Ground-state bootstrap of two planar rotors with dipole-like coupling

The angles φⱼ have period 2π, and nⱼ = −i ∂/∂φⱼ has no cut-off. H = n₁² + n₂² + V, with
  V = −cos φ₂ − 4.5 cos(φ₁ + φ₂) − 1.5 cos(φ₁ − φ₂).
Bound the ground energy E₀ on both sides.

Bounds, including derived ones, are rounded outwards (lower ones down, upper ones up). Gaps and growth factors come from the printed numbers.

The ground state is invariant under (φ₁, φ₂) → (−φ₁, −φ₂). For an angle θ, write i[H, θ] = 2κm with [θ, m] = i, and V′ = i[m, V]. The stationarity of m sin tθ is the recursion 2κt⟨m cos tθ m⟩ = ⟨V′ sin tθ⟩ − ½κt³⟨cos tθ⟩. For instance, at t = 1:
  θ = φ₁ + φ₂: κ = 2, m = 0.5n₁ + 0.5n₂, V′ = 0.5 sin φ₂ + 4.5 sin(φ₁ + φ₂)
    ⟨m cos θ m⟩ = (9 + ⟨cos φ₁⟩ − 4⟨cos(φ₁ + φ₂)⟩ − ⟨cos(φ₁ + 2φ₂)⟩ − 9⟨cos(2φ₁ + 2φ₂)⟩)/16
  θ = φ₁ − φ₂: κ = 2, m = 0.5n₁ − 0.5n₂, V′ = −0.5 sin φ₂ + 1.5 sin(φ₁ − φ₂)
    ⟨m cos θ m⟩ = (3 + ⟨cos φ₁⟩ − 4⟨cos(φ₁ − φ₂)⟩ − ⟨cos(φ₁ − 2φ₂)⟩ − 3⟨cos(2φ₁ − 2φ₂)⟩)/16
  θ = φ₂: κ = 1, m = n₂, V′ = sin φ₂ + 4.5 sin(φ₁ + φ₂) − 1.5 sin(φ₁ − φ₂)
    ⟨m cos θ m⟩ = 0.25 + 1.5⟨cos φ₁⟩ − 0.25⟨cos φ₂⟩ − 0.25⟨cos 2φ₂⟩ − 1.125⟨cos(φ₁ + 2φ₂)⟩ − 0.375⟨cos(φ₁ − 2φ₂)⟩

For a real periodic F, H is the local energy ε = (H exp F)/exp F plus a positive form in the operators ∂ⱼ − ∂ⱼF. Take
  F = 0.2 cos φ₂ + 0.9 cos(φ₁ + φ₂) + 0.5 cos(φ₁ − φ₂)
  ∂₁F = −0.9 sin(φ₁ + φ₂) − 0.5 sin(φ₁ − φ₂)
  ∂₂F = −0.2 sin φ₂ − 0.9 sin(φ₁ + φ₂) + 0.5 sin(φ₁ − φ₂)
  ε = −1.08 − 0.28 cos φ₁ − 0.8 cos φ₂ − 2.7 cos(φ₁ + φ₂) − 0.5 cos(φ₁ − φ₂) + 0.02 cos 2φ₂ + 0.18 cos(φ₁ + 2φ₂) + 0.1 cos(φ₁ − 2φ₂) + 0.81 cos(2φ₁ + 2φ₂) + 0.25 cos(2φ₁ − 2φ₂)
A sum of squares proves ε ≥ −4.22, so E₀ ≥ −4.22. With more harmonics,
  F = 0.01 cos φ₁ + 0.17 cos φ₂ + 1.19 cos(φ₁ + φ₂) + 0.63 cos(φ₁ − φ₂) − 0.06 cos(2φ₁ + 2φ₂) − 0.03 cos(2φ₁ − 2φ₂)
  ε = −1.8455 − 0.2994 cos φ₁ − 0.8482 cos φ₂ + 0.00005 cos 2φ₁ − 1.8344 cos(φ₁ + φ₂) − 0.1644 cos(φ₁ − φ₂) + 0.01445 cos 2φ₂ + 0.0323 cos(2φ₁ + φ₂) + 0.0165 cos(2φ₁ − φ₂) + 0.2035 cos(φ₁ + 2φ₂) + 0.1077 cos(φ₁ − 2φ₂) + 0.9361 cos(2φ₁ + 2φ₂) + 0.1569 cos(2φ₁ − 2φ₂) − 0.0012 cos(3φ₁ + 2φ₂) − 0.0006 cos(3φ₁ − 2φ₂) − 0.0204 cos(2φ₁ + 3φ₂) − 0.0102 cos(2φ₁ − 3φ₂) − 0.2856 cos(3φ₁ + 3φ₂) − 0.0756 cos(3φ₁ − 3φ₂) + 0.0144 cos(4φ₁ + 4φ₂) + 0.0036 cos(4φ₁ − 4φ₂)
Now ε ≥ −3.92, so E₀ ≥ −3.92.

At level L, an operator O combines products of up to L of V's exponentials, and of up to L − 1 with one nⱼ. Every state has ⟨O†O⟩ ≥ 0, and the ground state is stationary and has ⟨O†[H, O]⟩ ≥ 0 too. The least and greatest ⟨H⟩ that they allow bound E₀, by exactly checked semidefinite duals. The gap is from the lower bound to the best trial energy, relative to the zero-point energy, E₀ − min V ≈ 3.24.

L | operators | lower, from ⟨O†O⟩ alone | lower | upper | gap | seconds
1 | 9 | −4.05 | −3.98 | none | 0.068 | 0.07
2 | 35 | −3.771 | −3.7630 | −1.77 | 0.0011 | 0.4
3 | 85 | −3.7607 | −3.759580 | −2.28 | 2.2×10⁻⁵ | 7

Trial states give E₀ ≤ −3.65 (a product state) and E₀ ≤ −3.759508 (all |nⱼ| ≤ 15). With constraints left out at level 2:

restriction | lower | distance from the best trial energy grows by
no exponential multiplies an nⱼ | −3.801 | ×12
no product of two exponentials | −3.785 | ×7.3
no new operator uses φ₁ + φ₂ | −3.792 | ×9.3
no new operator uses φ₁ − φ₂ | −3.773 | ×3.9
no new operator uses φ₂ | −3.777 | ×5.0

The constraints bound other means too. The last two columns are uncertified.

mean of | certified at level 2, with ⟨H⟩ ≤ the trial energy | an optimum of ⟨O†O⟩ ≥ 0 at level 1 | product state
cos(φ₁ − φ₂) | [0.6185, 0.6274] | 0.67 | 0.72
cos(φ₁ + φ₂) | [0.7677, 0.7709] | 0.77 | 0.72
cos φ₂ | [0.826, 0.839] | 0.71 | 0.86
n₁² | [0.694, 0.711] | 0.58 | 0.73
n₁n₂ | [0.209, 0.221] | 0.17 | 0 within 10⁻⁴
n₂² | [0.764, 0.779] | 0.57 | 0.80

O = −sin φ₂ + 0.5 sin(φ₁ + φ₂) + 0.1 sin(φ₁ − φ₂) has zero mean, ⟨O[H, O]⟩ ≤ 0.558 and ⟨O²⟩ ≥ 0.226, so E₁ − E₀ ≤ 2.470 (diagonalization gives 1.625). Second-order perturbation theory gives −6.13, which is provably too low. The harmonic approximation min V + ½Σω, with min V ≈ −7 and ω ≈ 2.63, 4.37, gives −3.5, which is provably too high.